3-state Potts model on the ABC-stacked triangular lattice, with J₁, J₂, J₃, J₄ and J₆

The infinite ABC-stacked triangular lattice consists of the integer points (x, y, z) with x − y ≡ z mod 3, with metric R² = x² + xy + y² + 4z². Each site has one of 3 colours s, and H = Σ J δ(sᵢ, sⱼ), counting each pair once, with couplings labelled by symmetry class.

class | R² | example | pairs per site
1 | 3 | (0,0,0) to (1,1,0) | 3
2 | 5 | (0,0,0) to (1,0,1) | 3
3 | 8 | (0,0,0) to (0,2,1) | 3
4 | 9 | (0,0,0) to (3,0,0) | 3
6 | 12 | (0,0,0) to (2,2,0) | 3

Bound the ground-state energy per site, E₀, for (J₁, J₂, J₃, J₄, J₆) = (10, 10, 5, 3, 6), (12, 3, −1, 4, 2), (10, 6, 4, 2, 1) and (−12, 7, 6, 8, 6).

With spatial averages P = ⟨δ(sᵢ, sⱼ)⟩, the energy per site is E = 3J₁P₁ + 3J₂P₂ + 3J₃P₃ + 3J₄P₄ + 3J₆P₆. An inequality that holds in every state of a small cluster can be averaged over all the cluster's symmetry images. That makes it a linear constraint on these moments in any configuration, periodic or not. Below, a, b, c, … are the values on a cluster's sites, in order, and brackets give the classes of their pairs. Each step adds a constraint that the last optimum violates, and minimizes E again. The steps were picked from a wider search, with the final certificate known.

For (10, 10, 5, 3, 6), E = 30P₁ + 30P₂ + 15P₃ + 9P₄ + 18P₆. Term by term, E ≥ 0 at the moments (P₁, P₂, P₃, P₄, P₆) = (0, 0, 0, 0, 0).
On the tetrahedron a (0,0,0), b (1,1,0), c (1,0,1), d (0,2,1) [ab, cd in class 1; ac, bc, bd in 2; ad in 3], unit weights give ⟨Σ N²⟩ = 4 + 4P₁ + 6P₂ + 2P₃ ≥ 4+1+1, or L₁ = −1 + 2P₁ + 3P₂ + P₃ ≥ 0. Here N is the total weight of the sites of one colour, and 3 integers with a given sum have the least Σ N² when as equal as possible. It was −1 at the last optimum; now linear programming gives E ≥ 10 at (0, 1/3, 0, 0, 0).
On the 4-site cluster a (1,−2,0), b (0,0,0), c (3,0,0), d (−1,2,0) [ab, bd in 1; bc in 4; ac, ad, cd in 6], unit weights give ⟨Σ N²⟩ = 4 + 4P₁ + 2P₄ + 6P₆ ≥ 4+1+1, or L₂ = −1 + 2P₁ + P₄ + 3P₆ ≥ 0. It was −1; now E ≥ 15 at (1/2, 0, 0, 0, 0).
On the tetrahedron a (1,−2,0), b (3,0,0), c (−1,2,0), d (1,0,1) [ad, bd, cd in 3; ab, ac, bc in 6], unit weights give ⟨Σ N²⟩ = 4 + 6P₃ + 6P₆ ≥ 4+1+1, or L₃ = −1 + 3P₃ + 3P₆ ≥ 0. It was −1; now E ≥ 16 at (0, 1/3, 0, 0, 1/3).
On a (0,0,0), b (3,0,0), c (2,2,0), d (0,3,0) [bc, cd in 1; ab, ad, bd in 4; ac in 6], unit weights give ⟨Σ N²⟩ = 4 + 4P₁ + 6P₄ + 2P₆ ≥ 4+1+1, or L₄ = −1 + 2P₁ + 3P₄ + P₆ ≥ 0. It was −2/3; now E ≥ 84/5 at (11/30, 0, 4/15, 1/15, 1/15).
On a (1,−2,0), b (0,0,0), c (3,0,0), d (−1,2,0), e (1,0,1) [ab, bd in 1; be in 2; ae, ce, de in 3; bc in 4; ac, ad, cd in 6], unit weights give ⟨Σ N²⟩ = 5 + 4P₁ + 2P₂ + 6P₃ + 2P₄ + 6P₆ ≥ 4+4+1, or L₅ = −2 + 2P₁ + P₂ + 3P₃ + P₄ + 3P₆ ≥ 0. It was −1/5; now E ≥ 69/4 at (1/3, 0, 1/3, 1/12, 1/12).
On a (2,−1,0), b (0,0,0), c (3,0,0), d (2,2,0), e (0,3,0) [ab, ac, cd, de in 1; ad, bc, be, ce in 4; ae, bd in 6], unit weights give ⟨Σ N²⟩ = 5 + 8P₁ + 8P₄ + 4P₆ ≥ 4+4+1, or L₆ = −1 + 2P₁ + 2P₄ + P₆ ≥ 0. It was −1/12; now E ≥ 87/5 at (1/3, 0, 1/3, 2/15, 1/15).
On a (1,−2,0), b (2,−1,0), c (0,0,0), d (3,0,0), e (1,1,0), f (−1,2,0), g (1,0,1) [ab, ac, bc, bd, be, ce, cf, de, ef in 1; bg, cg, eg in 2; ag, dg, fg in 3; ae, bf, cd in 4; ad, af, df in 6], weights 1, 1, 1, 1, 1, 1, 2 give ⟨Σ N²⟩ = 10 + 18P₁ + 12P₂ + 12P₃ + 6P₄ + 6P₆ ≥ 9+9+4, or L₇ = −2 + 3P₁ + 2P₂ + 2P₃ + P₄ + P₆ ≥ 0. It was −2/15; now E ≥ 18 at (1/3, 0, 1/3, 1/3, 0).
The certificate is E − 18 = 3L₁ + 3L₂ + 6L₇ + 9P₂ + 3P₆, in which no term is negative. From above, a search of periodic cells suggests colour 1 where 2x − y + z ≡ 0, 1 mod 6; colour 2 for 4, 5; otherwise colour 3 (6-site cell). Per cell 6 of 18, 0 of 18, 6 of 18, 6 of 18 and 0 of 18 pairs are alike, which matches the optimum, so E₀ = 18.
Relative to the ordering energy (a uniformly random configuration’s energy minus this one’s), 34 − 18 = 16, the gap went 113%, 50%, 19%, 13%, 7.5%, 4.7%, 3.8%, 0, and dropping one constraint reopens it to 9.4% (L₁), 4.7% (L₂) or 3.8% (L₇). For general couplings the multipliers are 2J₁ − J₃ − 4J₄ on L₁, J₁ − 2J₃ + J₄ on L₂, 2J₃ + 2J₄ − J₁ on L₇, 3J₂ + 8J₄ − 4J₁ − J₃ on P₂ and 4J₃ + 3J₆ − 2J₁ − 5J₄ on P₆. Varying J₄ alone, the proof holds for 15/8 ≤ J₄ ≤ 18/5.

For (12, 3, −1, 4, 2), E = 36P₁ + 9P₂ − 3P₃ + 12P₄ + 6P₆. With L₁ to L₇, E ≥ 3 at (0, 0, 1, 0, 1).
On the rhombus a (2,−1,0), b (0,0,0), c (3,0,0), d (1,1,0) [ab, ac, ad, bd, cd in 1; bc in 4], unit weights give ⟨Σ N²⟩ = 4 + 10P₁ + 2P₄ ≥ 4+1+1, or L₈ = −1 + 5P₁ + P₄ ≥ 0. It was −1; now E ≥ 45/7 at (1/7, 0, 1, 2/7, 1/7).
On (0,0,0), (2,2,0), (0,2,1) [ac, bc in 3; ab in 6], weights 1, 1, −1 give ⟨Σ N²⟩ = 3 − 4P₃ + 2P₆ ≥ 1, or L₉ = 1 − 2P₃ + P₆ ≥ 0. It was −6/7; now E ≥ 8 at (1/6, 0, 2/3, 1/6, 1/3).
On the tetrahedron a (2,−1,0), b (0,0,0), c (1,1,0), d (1,0,1) [ab, ac, bc in 1; ad, bd, cd in 2], unit weights give ⟨Σ N²⟩ = 4 + 6P₁ + 6P₂ ≥ 4+1+1, or L₁₀ = −1 + 3P₁ + 3P₂ ≥ 0. It was −1/2; now E ≥ 66/7 at (1/7, 4/21, 4/7, 2/7, 1/7).
On the sites of L₃, weights 1, 1, 1, −1 give ⟨Σ N²⟩ = 4 − 6P₃ + 6P₆ ≥ 1+1, or L₁₁ = 1 − 3P₃ + 3P₆ ≥ 0. It was −2/7; now E ≥ 19/2 at (1/6, 1/6, 2/3, 1/6, 1/3).
On the centred hexagon a (2,−1,0), b (0,0,0), c (3,0,0), d (1,1,0), e (−1,2,0), f (2,2,0), g (0,3,0) [ab, ac, ad, bd, be, cd, cf, de, df, dg, eg, fg in 1; ae, af, bc, bg, cg, ef in 4; ag, bf, ce in 6], unit weights give ⟨Σ N²⟩ = 7 + 24P₁ + 12P₄ + 6P₆ ≥ 9+4+4, or L₁₂ = −5 + 12P₁ + 6P₄ + 3P₆ ≥ 0. It was −1; now E ≥ 54/5 at (1/5, 2/15, 14/15, 0, 13/15).
On the centred triangle a (0,0,0), b (3,0,0), c (1,1,0), d (0,3,0) [ac, bc, cd in 1; ab, ad, bd in 4], unit weights give ⟨Σ N²⟩ = 4 + 6P₁ + 6P₄ ≥ 4+1+1, or L₁₃ = −1 + 3P₁ + 3P₄ ≥ 0. It was −2/5; now E ≥ 11 at (1/6, 1/6, 5/6, 1/6, 2/3).
The certificate is E − 11 = (3/2)L₈ + (3/2)L₉ + 3L₁₀ + (3/2)L₁₂ + (1/2)L₁₃. Take colour 1 at (0,0,0), (2,2,0), (3,3,0), (0,1,2); colour 2 at (3,0,0), (1,1,0), (0,0,3), (1,1,3); otherwise colour 3, with periods (2,−2,1), (0,2,1), (7,0,−2) (12-site cell). Per cell 6 of 36, 6 of 36, 30 of 36, 6 of 36 and 24 of 36 pairs are alike, which matches the optimum, so E₀ = 11.
Relative to the ordering energy, 20 − 11 = 9, the gap went 89%, 51%, 33%, 17%, 17%, 2.2%, 0, and dropping one constraint reopens it to 11% (L₈), 5.6% (L₉), 18% (L₁₀), 17% (L₁₂) or 2.2% (L₁₃). As P₂ = 1/6 − (1/4)L₈ + (1/3)L₁₀ + (1/12)L₁₃, any configuration within ε of E₀ has 1/6 − (1/6)ε ≤ P₂ ≤ 1/6 + (1/6)ε.

For (10, 6, 4, 2, 1), E = 30P₁ + 18P₂ + 12P₃ + 6P₄ + 3P₆. With L₁ to L₁₃, E ≥ 38/3 at (1/6, 2/9, 0, 1/6, 8/9).
On the rectangle a (0,0,0), b (1,1,0), c (−1,1,1), d (0,2,1) [ab, cd in 1; ac, bd in 2; ad, bc in 3], unit weights give ⟨Σ N²⟩ = 4 + 4P₁ + 4P₂ + 4P₃ ≥ 4+1+1, or L₁₄ = −1 + 2P₁ + 2P₂ + 2P₃ ≥ 0. It was −2/9; now E ≥ 13 at (1/6, 1/6, 1/6, 1/6, 2/3).
On a (0,0,0), b (1,1,0), c (−1,2,0), d (1,0,1), e (0,2,1) [ab, ac, bc, de in 1; ad, bd, be, ce in 2; ae, cd in 3], unit weights give ⟨Σ N²⟩ = 5 + 8P₁ + 8P₂ + 4P₃ ≥ 4+4+1, or L₁₅ = −1 + 2P₁ + 2P₂ + P₃ ≥ 0. It was −1/6; now E ≥ 14 at (1/6, 1/3, 0, 1/6, 2/3).
The certificate is E − 14 = L₁₂ + 9L₁₅ + 3P₃. Take colour 1 at (0,0,0), (−2,1,0), (1,0,1), (2,1,1); colour 2 at (0,1,−1), (1,1,0), (0,2,1), (0,0,3); otherwise colour 3, with periods (3,−2,−1), (1,2,−1), (5,0,2) (12-site cell). Per cell 6 of 36, 12 of 36, 0 of 36, 6 of 36 and 24 of 36 pairs are alike, which matches the optimum, so E₀ = 14.
Relative to the ordering energy, 23 − 14 = 9, the gap went 15%, 11%, 0, and dropping one constraint reopens it to 11% (L₁₅). Dropping just L₁₂ costs nothing. The simpler choice of colour 1 where 7x + 2y − z ≡ 0, 3 mod 18; colour 2 for 9, 15; otherwise colour 3 (6-site cell) has moments (1/6, 5/18, 1/9, 2/9, 5/9), so the certificate's nonzero term is P₃ = 1/9, and it lies 3·(1/9) = 1/3 above the lower bound.

For (−12, 7, 6, 8, 6), E = −36P₁ + 21P₂ + 18P₃ + 24P₄ + 18P₆. With L₁ to L₁₅, E ≥ −30 at (1, 0, 0, 0, 1/3).
On (0,0,0), (3,0,0), (1,1,0) [ac, bc in 1; ab in 4], weights 1, 1, −1 give ⟨Σ N²⟩ = 3 − 4P₁ + 2P₄ ≥ 1, or L₁₆ = 1 − 2P₁ + P₄ ≥ 0. It was −1; now E ≥ −12 at (1/2, 0, 1/6, 0, 1/6).
On the sites of L₁₃, weights 1, 1, −1, 1 give ⟨Σ N²⟩ = 4 − 6P₁ + 6P₄ ≥ 1+1, or L₁₇ = 1 − 3P₁ + 3P₄ ≥ 0. It was −1/2; now E ≥ −10 at (2/3, 0, 0, 1/3, 1/3).
The certificate is E + 10 = 6L₃ + 12L₁₆ + 4L₁₇ + 21P₂. Take colour 1 where 2x + y − 8z ≡ 0, 3 mod 18; colour 2 for 6, 9; otherwise colour 3 (6-site cell). Per cell 12 of 18, 0 of 18, 0 of 18, 6 of 18 and 6 of 18 pairs are alike, which matches the optimum, so E₀ = −10.
Relative to the ordering energy, 15 + 10 = 25, the gap went 80%, 8.0%, 0, and dropping one constraint reopens it to 20% (L₃), 16% (L₁₆) or 8.0% (L₁₇). For general couplings the multipliers are J₆ on L₃, −3J₁ − 3J₄ on L₁₆, J₁ + 2J₄ on L₁₇, 3J₂ on P₂ and 3J₃ − 3J₆ on P₃. Varying J₄ alone, the proof holds for 6 ≤ J₄ ≤ 12.

The searches whose results were kept took 0.7 s.